A particle in a convex quadrilateral

The vertices are A(0, 0), B(3, 0), C(1, 2) and D(0, 1). Bound the lowest eigenvalue λ of the continuum −∇² with hard walls.

Bounds are rounded outwards (lower ones down, upper ones up), and mean energies are rounded up. Gaps and errors come from the printed bounds.

Each side has a linear function d that vanishes on it, and a point's distance from it is d/|∇d|.

side | function | length | value at (1, 1) | length/distance
AB | d₁ = y | 3 | 1 | 3
BC | d₂ = 3 − x − y | 2√2 | 1 | 4
CD | d₃ = x + 1 − y | √2 | 1 | 2
DA | d₄ = x | 1 | 1 | 1

The area is S = 3.5, the perimeter P = 8.2426, and the last column adds up to Q = 10.000. As 2d₁ + d₂ + d₃ = 4, the inradius is R ≤ 4/(2 + √2 + √2) ≤ 0.8285. With j = 2.4048255… the first zero of J₀, the classical inequalities for convex regions give:

name | inequality | bound
Hersch | λ ≥ (π/2R)² | 3.594
Makai | λ ≥ (πP/4S)² | 3.421
Faber–Krahn | λ ≥ πj²/S | 5.190
Pólya–Szegő | λ ≤ j²Q/2S | 8.262
Pólya | λ ≤ (πP/2S)² | 13.69

Next, |∇ψ|² = (1/10)(∂xψ − 3∂yψ)² + (1/10)(3∂xψ + ∂yψ)². The longest chords in these directions are (2/3)×(1, −3) (between C and (5/3, 0)) and (3/4)×(3, 1) (between A and (9/4, 3/4)). On a chord t×v, the squared derivative along v costs at least π²/t², so λ ≥ π²(9/40 + 8/45) ≥ 3.975.

Barta's bound is the infimum of −∇²φ/φ for a positive φ. With φ = d₁ d₂ d₃^0.7 d₄^0.4 that ratio is

0.42/d₃² + 0.24/d₄² + 2/(d₁d₂) + 1.4/(d₁d₃) + 0.8/(d₂d₄) − 0.56/(d₃d₄).

Exact Bernstein coefficients on 19 triangles show it to be at least 4.22. At (1, 0.9), where d = (0.9, 1.1, 1.1, 1), it is 4.240. This bound is below Faber–Krahn's.

Crouzeix–Raviart elements prove λ₂ ≥ 13.2, so Temple's bound is mean − variance/(13.2 − mean). The trial states are d₁d₂d₃d₄ times a polynomial. The mean energy and variance below belong to the polynomial that is best for Temple, and Rayleigh's upper bound has its own.

degree | terms | mean | variance | Temple | Rayleigh | gap/Rayleigh | time
0 | 1 | 8.643 | 66.0 | no bound | 8.643 | – | 4 ms
1 | 3 | 6.661 | 8.41 | 5.374 | 6.577 | 18% | 6 ms
2 | 6 | 6.633 | 3.677 | 6.073 | 6.412 | 5.3% | 9 ms
4 | 15 | 7.644 | 7.501 | 6.293 | 6.392 | 1.5% | 10 ms
6 | 28 | 7.589 | 7.07 | 6.328 | 6.382 | 0.85% | 20 ms
8 | 45 | 7.4937 | 6.63 | 6.331 | 6.3791 | 0.75% | 30 ms

Lehmann–Goerisch with 356 quintic finite-element functions gives 6.377057 ≤ λ ≤ 6.377062. Measured from the latter, Temple's error at degree 8 is about 23 times Rayleigh's. At D, with 135.0°, ψ grows as r^1.33, but these polynomials as r².